A sum of squares for the Hubbard model on a graph of five sites and seven bonds

The operator cᵢσ removes an electron of spin σ, with nᵢσ = c†ᵢσcᵢσ and nᵢ = nᵢ↑ + nᵢ↓. Summing over both spins, over all sites and over the bonds 1–2, 1–3, 1–4, 2–3, 2–4, 3–4, 4–5, H = −Σ t(c†ᵢσcⱼσ + h.c.) + Σ U nᵢ↑nᵢ↓. There are N particles. Enclose the lowest eigenvalue E₀ for
  (a) t = 3 on 4–5, 1 on 1–2, 1–3, 2–3 and −1 elsewhere; U = 3; N = 2
  (b) t = 3; U = 2; N = 2

Bounds are rounded outwards (lower ones down, upper ones up). Unless stated otherwise, percentages come from the rounded numbers as printed.

(a) The aim is to write the energy as a constant plus squares A†A, whose means cannot be negative. H is unchanged by complex conjugation, ↑ ↔ ↓ and the site permutations (1 2 3) and (1 2). Average the ground state over the group that these generate, and write ≃ between operators that then have equal means. Then H ≃ −12c†₁↑c₂↑ + 12c†₁↑c₄↑ − 12c†₄↑c₅↑ + 9n₁↑n₁↓ + 3n₄↑n₄↓ + 3n₅↑n₅↓. Take
  A₁ = 4c₂↑ + 8c₄↑ − 7c₅↑
    A₁†A₁ = 16n₂↑ + 64n₄↑ + 49n₅↑ + (32c†₂↑c₄↑ − 28c†₂↑c₅↑ − 56c†₄↑c₅↑ + h.c.) ≃ 16n₁↑ + 64n₄↑ + 49n₅↑ + 64c†₁↑c₄↑ − 56c†₁↑c₅↑ − 112c†₄↑c₅↑
  A₂ = 5c†₁↑ + 5c†₂↑ + 4c†₃↑ − 8c†₄↑ − 6c†₅↑ + 3n₄↓c†₄↑
    A₂†A₂ = 166 − 25n₁↑ − 25n₂↑ − 16n₃↑ − 64n₄↑ − 39n₄↓ − 36n₅↑ + 39n₄↑n₄↓ − (25c†₁↑c₂↑ + 20c†₁↑c₃↑ − 40c†₁↑c₄↑ − 30c†₁↑c₅↑ + 20c†₂↑c₃↑ − 40c†₂↑c₄↑ − 30c†₂↑c₅↑ − 32c†₃↑c₄↑ − 24c†₃↑c₅↑ + 48c†₄↑c₅↑ + 15n₄↓c†₁↑c₄↑ + 15n₄↓c†₂↑c₄↑ + 12n₄↓c†₃↑c₄↑ − 18n₄↓c†₄↑c₅↑ + h.c.) ≃ 166 − 66n₁↑ − 103n₄↑ − 36n₅↑ − 130c†₁↑c₂↑ + 224c†₁↑c₄↑ + 168c†₁↑c₅↑ − 96c†₄↑c₅↑ + 39n₄↑n₄↓ − 84n₄↑c†₁↓c₄↓ + 36n₄↑c†₄↓c₅↓
  A₃ = 2n₄↓ + 4c†₄↓c₁↓ + n₄↑n₄↓
    A₃†A₃ = 16n₁↓ + 4n₄↓ − 16n₁↓n₄↓ + 5n₄↑n₄↓ + (8c†₁↓c₄↓ + 4n₄↑c†₁↓c₄↓ + h.c.) ≃ 16n₁↑ + 4n₄↑ + 16c†₁↑c₄↑ − 16n₁↑n₄↑ + 5n₄↑n₄↓ + 8n₄↑c†₁↓c₄↓
  A₄ = 8n₄↑ − 9c†₄↑c₅↑ + 2n₄↑n₄↓
    A₄†A₄ = 64n₄↑ + 81n₅↑ + 36n₄↑n₄↓ − 81n₄↑n₅↑ − (72c†₄↑c₅↑ + 18n₄↓c†₄↑c₅↑ + h.c.) ≃ 64n₄↑ + 81n₅↑ − 144c†₄↑c₅↑ + 36n₄↑n₄↓ − 81n₄↑n₅↑ − 36n₄↑c†₄↓c₅↓
  A₅ = n₃↓ − c†₃↓c₂↓ (a G condition, as squares of one-body operators are called)
    A₅†A₅ = n₂↓ + n₃↓ − n₂↓n₃↓ − (c†₂↓c₃↓ + h.c.) ≃ 2n₁↑ − 2c†₁↑c₂↑ − n₁↑n₂↑
  (Σn − 2) ≃ −2 + 6n₁↑ + 2n₄↑ + 2n₅↑, whose mean is 0
Let W = 3A₁†A₁ + A₂†A₂ + 10A₃†A₃ + A₄†A₄ + 223A₅†A₅ − 98(Σn − 2), and compare it with the energy term by term:
operator | coefficient in W | in 48H
c†₁↑c₂↑ | −130 + 223·(−2) = −576 | −576
c†₁↑c₄↑ | 3·64 + 224 + 10·16 = 576 | 576
c†₄↑c₅↑ | 3·(−112) − 96 − 144 = −576 | −576
n₁↑n₁↓ | 0 | 432
n₄↑n₄↓ | 39 + 10·5 + 36 = 125 | 144
n₅↑n₅↓ | 0 | 144
n₁↑ | 3·16 − 66 + 10·16 + 223·2 − 98·6 = 0 | 0
c†₁↑c₅↑ | 3·(−56) + 168 = 0 | 0
n₄↑ | 3·64 − 103 + 10·4 + 64 − 98·2 = −3 | 0
n₅↑ | 3·49 − 36 + 81 − 98·2 = −4 | 0
n₄↑c†₁↓c₄↓ | −84 + 10·8 = −4 | 0
n₄↑c†₄↓c₅↓ | 36 − 36 = 0 | 0
n₁↑n₄↑ | 10·(−16) = −160 | 0
n₄↑n₅↑ | −81 | 0
n₁↑n₂↑ | 223·(−1) = −223 | 0
1 | 166 − 98·(−2) = 362 | 0
So 48H ≃ W − 362 + 3n₄↑ + 4n₅↑ + 432n₁↑n₁↓ + 223n₁↑n₂↑ + 160n₁↑n₄↑ + 19n₄↑n₄↓ + 81n₄↑n₅↑ + 144n₅↑n₅↓ + 4n₄↑c†₁↓c₄↓. As ⟨W⟩ ≥ 0 and products of n's have means in [0, 1] and the other terms in [−½, ½], E₀ ≥ (−362 − 2)/48 = −91/12 ≥ −7.5834.

For an upper bound, fill the orbital (−2, −2, −2, 3, 2) with both spins. Then γᵢⱼ = ⟨c†ᵢcⱼ⟩ for one spin is the sum of vᵢvⱼ/|v|² over the orbitals v, so γ₁₁ = γ₂₂ = γ₃₃ = γ₅₅ = γ₁₂ = γ₁₃ = γ₂₃ = 4/25, γ₄₄ = 9/25, γ₁₄ = γ₂₄ = γ₃₄ = −6/25, γ₄₅ = 6/25. By Wick's theorem, ⟨nᵢnⱼ⟩ = γᵢᵢγⱼⱼ − γᵢⱼ², without the last term for opposite spins, so ⟨n₁↑n₁↓⟩ = ⟨n₂↑n₂↓⟩ = ⟨n₃↑n₃↓⟩ = ⟨n₅↑n₅↓⟩ = 16/625, ⟨n₄↑n₄↓⟩ = 81/625. This gives −12·(4/25) + 12·(−6/25) − 12·(6/25) = −192/25 from the hopping and 12·(16/625) + 3·(81/625) = 87/125 from the interaction. So ⟨H⟩ = −6.984.

Hence −7.5834 ≤ E₀ ≤ −6.984, a gap of 7.8% of the energy that the trial state gains by hopping (7.68). Numerically (uncertified) E₀ ≈ −7.1740, so the lower bound has 68% of the slack. Of the unrounded lower bound's slack in the ground state, in shares rounded to add up, the squares in turn hold 5%, 14%, 3%, 5%, 3%, and the leftover terms 70%.

(b) Average as before. Then H ≃ −36c†₁↑c₂↑ − 36c†₁↑c₄↑ − 12c†₄↑c₅↑ + 6n₁↑n₁↓ + 2n₄↑n₄↓ + 2n₅↑n₅↓. Take
  A₁ = 3n₅↓ − c†₅↓c₄↓ (a G condition)
    A₁†A₁ = n₄↓ + 9n₅↓ − n₄↓n₅↓ − (3c†₄↓c₅↓ + h.c.) ≃ n₄↑ + 9n₅↑ − 6c†₄↑c₅↑ − n₄↑n₅↑
  A₂ = 9n₄↑ − 10c†₄↑c₃↑ (a G condition)
    A₂†A₂ = 100n₃↑ + 81n₄↑ − 100n₃↑n₄↑ − (90c†₃↑c₄↑ + h.c.) ≃ 100n₁↑ + 81n₄↑ − 180c†₁↑c₄↑ − 100n₁↑n₄↑
  A₃ = n₁↑ − c†₁↑c₂↑ (a G condition)
    A₃†A₃ = n₁↑ + n₂↑ − n₁↑n₂↑ − (c†₁↑c₂↑ + h.c.) ≃ 2n₁↑ − 2c†₁↑c₂↑ − n₁↑n₂↑
  (Σn − 2) ≃ −2 + 6n₁↑ + 2n₄↑ + 2n₅↑, whose mean is 0
Let W = 30A₁†A₁ + 3A₂†A₂ + 270A₃†A₃ − 140(Σn − 2):
operator | in W | in 15H
c†₁↑c₂↑ | 270·(−2) = −540 | −540
c†₁↑c₄↑ | 3·(−180) = −540 | −540
c†₄↑c₅↑ | 30·(−6) = −180 | −180
n₁↑n₁↓ | 0 | 90
n₄↑n₄↓ | 0 | 30
n₅↑n₅↓ | 0 | 30
n₅↑ | 30·9 − 140·2 = −10 | 0
n₄↑ | 30 + 3·81 − 140·2 = −7 | 0
n₄↑n₅↑ | 30·(−1) = −30 | 0
n₁↑ | 3·100 + 270·2 − 140·6 = 0 | 0
n₁↑n₄↑ | 3·(−100) = −300 | 0
n₁↑n₂↑ | 270·(−1) = −270 | 0
1 | −140·(−2) = 280 | 0
So 15H ≃ W − 280 + 7n₄↑ + 10n₅↑ + 90n₁↑n₁↓ + 270n₁↑n₂↑ + 300n₁↑n₄↑ + 30n₄↑n₄↓ + 30n₄↑n₅↑ + 30n₅↑n₅↓. Thus E₀ ≥ −56/3 ≥ −18.6667.

For an upper bound, fill the orbital (3, 3, 3, 3, 1) with both spins. Then γ₁₁ = γ₂₂ = γ₃₃ = γ₄₄ = γ₁₂ = γ₁₃ = γ₁₄ = γ₂₃ = γ₂₄ = γ₃₄ = 9/37, γ₅₅ = 1/37, γ₄₅ = 3/37. By Wick's theorem, ⟨n₁↑n₁↓⟩ = ⟨n₂↑n₂↓⟩ = ⟨n₃↑n₃↓⟩ = ⟨n₄↑n₄↓⟩ = 81/1369, ⟨n₅↑n₅↓⟩ = 1/1369. This gives −72·(9/37) − 12·(3/37) = −684/37 from the hopping and 8·(81/1369) + 2·(1/1369) = 650/1369 from the interaction. So ⟨H⟩ ≤ −18.0116.

Hence −18.6667 ≤ E₀ ≤ −18.0116, a gap of 3.5% of the energy that the trial state gains by hopping (18.486). Numerically E₀ ≈ −18.0702, so the lower bound has 91% of the slack. The squares hold under 1%, 3%, 2%, and the leftover terms 95%.